Testing twelve moments of four fermion modes

The c are fermion operators, and n = c†c. Does any state have these means?
  (a) ⟨n₂⟩ = 0.6, ⟨n₄⟩ = 0.1, ⟨n₁n₂⟩ = 0.1, ⟨n₁n₃⟩ = 0.4, ⟨n₁n₄⟩ = 0, ⟨n₂n₄⟩ = 0.1, ⟨n₃n₄⟩ = 0, ⟨n₁c†₂c₃⟩ = 0.2, ⟨n₁c†₂c₄⟩ = −0.1, ⟨n₁c†₃c₄⟩ = −0.1, ⟨n₂c†₁c₄⟩ = −0.1, ⟨n₄c†₂c₃⟩ = 0
  (b) ⟨n₂⟩ = 0.7, ⟨n₄⟩ = 0.5, ⟨n₁n₂⟩ = 0.15, ⟨n₁n₃⟩ = 0.5, ⟨n₁n₄⟩ = 0.05, ⟨n₂n₄⟩ = 0.2, ⟨n₃n₄⟩ = 0.15, ⟨n₁c†₂c₃⟩ = −0.1, ⟨n₁c†₂c₄⟩ = −0.25, ⟨n₁c†₃c₄⟩ = 0, ⟨n₂c†₁c₄⟩ = 0.5, ⟨n₄c†₂c₃⟩ = 0.1
  (c) ⟨n₂⟩ = 0.2, ⟨n₄⟩ = 0.3, ⟨n₁n₂⟩ = 0, ⟨n₁n₃⟩ = 0.85, ⟨n₁n₄⟩ = 0, ⟨n₂n₄⟩ = 0.15, ⟨n₃n₄⟩ = 0.25, ⟨n₁c†₂c₃⟩ = 0.2, ⟨n₁c†₂c₄⟩ = 0.1, ⟨n₁c†₃c₄⟩ = −0.3, ⟨n₂c†₁c₄⟩ = 0.2, ⟨n₄c†₂c₃⟩ = −0.05
  (d) ⟨n₂⟩ = 0.9, ⟨n₄⟩ = 0.6, ⟨n₁n₂⟩ = 0.35, ⟨n₁n₃⟩ = 0.25, ⟨n₁n₄⟩ = 0.25, ⟨n₂n₄⟩ = 0.25, ⟨n₃n₄⟩ = 0.4, ⟨n₁c†₂c₃⟩ = 0.35, ⟨n₁c†₂c₄⟩ = −0.35, ⟨n₁c†₃c₄⟩ = −0.15, ⟨n₂c†₁c₄⟩ = 0.05, ⟨n₄c†₂c₃⟩ = 0.5

(a) For A = x₁·n₂c₄ + x₂·c†₄c₂c₁ + x₃·c†₄c₃c₁ + x₄·n₄c₁ with real x, every state has ⟨A†A + AA†⟩ = xᵀMx ≥ 0 (the T2 condition). Here Mᵢⱼ is the real part of ⟨Oᵢ†Oⱼ + OⱼOᵢ†⟩, for the operators O in A. The given means are real, so the adjoint of each operator has the same mean:
  M₁₁ = ⟨n₂⟩; M₁₂ = 0; M₁₃ = 0; M₁₄ = −⟨n₂c†₁c₄⟩
  M₂₂ = ⟨n₄⟩ + ⟨n₁n₂⟩ − ⟨n₁n₄⟩ − ⟨n₂n₄⟩; M₂₃ = ⟨n₁c†₂c₃⟩ − ⟨n₄c†₂c₃⟩; M₂₄ = ⟨n₁c†₂c₄⟩
  M₃₃ = ⟨n₄⟩ + ⟨n₁n₃⟩ − ⟨n₁n₄⟩ − ⟨n₃n₄⟩; M₃₄ = ⟨n₁c†₃c₄⟩
  M₄₄ = ⟨n₄⟩
With the given numbers, M = [[0.6, 0, 0, 0.1], [0, 0.1, 0.2, −0.1], [0, 0.2, 0.5, −0.1], [0.1, −0.1, −0.1, 0.1]]. No principal 2 × 2 minor is negative. Completing squares,
  10xᵀMx = (1/6)(6x₁ + x₄)² + (x₂ + 2x₃ − x₄)² + (x₃ + x₄)² − (7/6)x₄².

The squared forms are independent, so a negative coefficient makes xᵀMx negative for some x, and no state has these means. For example, A = 2n₄c₁ + 3c†₄c₂c₁ − c†₄c₃c₁ demands 14⟨n₄⟩ + 9⟨n₁n₂⟩ + ⟨n₁n₃⟩ − 10⟨n₁n₄⟩ − 9⟨n₂n₄⟩ − ⟨n₃n₄⟩ − 6⟨n₁c†₂c₃⟩ + 12⟨n₁c†₂c₄⟩ − 4⟨n₁c†₃c₄⟩ + 6⟨n₄c†₂c₃⟩ ≥ 0, but 14·0.1 + 9·0.1 + 0.4 − 9·0.1 − 6·0.2 + 12·(−0.1) − 4·(−0.1) = −0.2.

(b) With the given numbers, M = [[0.7, 0, 0, −0.5], [0, 0.4, −0.2, −0.25], [0, −0.2, 0.8, 0], [−0.5, −0.25, 0, 0.5]]. Completing squares,
  20xᵀMx = (−x₂ + 4x₃)² + (2/7)(7x₁ − 5x₄)² + (5/28)(−7x₂ + 4x₄)² − (7/4)x₂².

No state has these means: A = 2n₂c₄ + 3n₄c₁ + 2c†₄c₂c₁ demands 4⟨n₂⟩ + 13⟨n₄⟩ + 4⟨n₁n₂⟩ − 4⟨n₁n₄⟩ − 4⟨n₂n₄⟩ + 12⟨n₁c†₂c₄⟩ − 12⟨n₂c†₁c₄⟩ ≥ 0, but 4·0.7 + 13·0.5 + 4·0.15 − 4·0.05 − 4·0.2 + 12·(−0.25) − 12·0.5 = −0.1.

(c) With the given numbers, M = [[0.2, 0, 0, −0.2], [0, 0.15, 0.25, 0.1], [0, 0.25, 0.9, −0.3], [−0.2, 0.1, −0.3, 0.3]]. Completing squares,
  20xᵀMx = 4(x₁ − x₄)² + 2(x₂ − 3x₃ + x₄)² + (x₂ + 11x₃)² − 121x₃².

No state has these means: A = n₂c₄ + n₄c₁ − c†₄c₂c₁ + c†₄c₃c₁ demands ⟨n₂⟩ + 3⟨n₄⟩ + ⟨n₁n₂⟩ + ⟨n₁n₃⟩ − 2⟨n₁n₄⟩ − ⟨n₂n₄⟩ − ⟨n₃n₄⟩ − 2⟨n₁c†₂c₃⟩ − 2⟨n₁c†₂c₄⟩ + 2⟨n₁c†₃c₄⟩ − 2⟨n₂c†₁c₄⟩ + 2⟨n₄c†₂c₃⟩ ≥ 0, but 0.2 + 3·0.3 + 0.85 − 0.15 − 0.25 − 2·0.2 − 2·0.1 + 2·(−0.3) − 2·0.2 + 2·(−0.05) = −0.15.

(d) With the given numbers, M = [[0.9, 0, 0, −0.05], [0, 0.45, −0.15, −0.35], [0, −0.15, 0.2, −0.15], [−0.05, −0.35, −0.15, 0.6]]. Completing squares,
  20xᵀMx = (1/18)(18x₁ − x₄)² + (1/4)(−3x₂ + 4x₃ − 3x₄)² + (1/108)(27x₂ − 37x₄)² − (161/54)x₄².

No state has these means: A = n₄c₁ + c†₄c₂c₁ + c†₄c₃c₁ demands 3⟨n₄⟩ + ⟨n₁n₂⟩ + ⟨n₁n₃⟩ − 2⟨n₁n₄⟩ − ⟨n₂n₄⟩ − ⟨n₃n₄⟩ + 2⟨n₁c†₂c₃⟩ + 2⟨n₁c†₂c₄⟩ + 2⟨n₁c†₃c₄⟩ − 2⟨n₄c†₂c₃⟩ ≥ 0, but 3·0.6 + 0.35 + 0.25 − 2·0.25 − 0.25 − 0.4 + 2·0.35 + 2·(−0.35) + 2·(−0.15) − 2·0.5 = −0.05.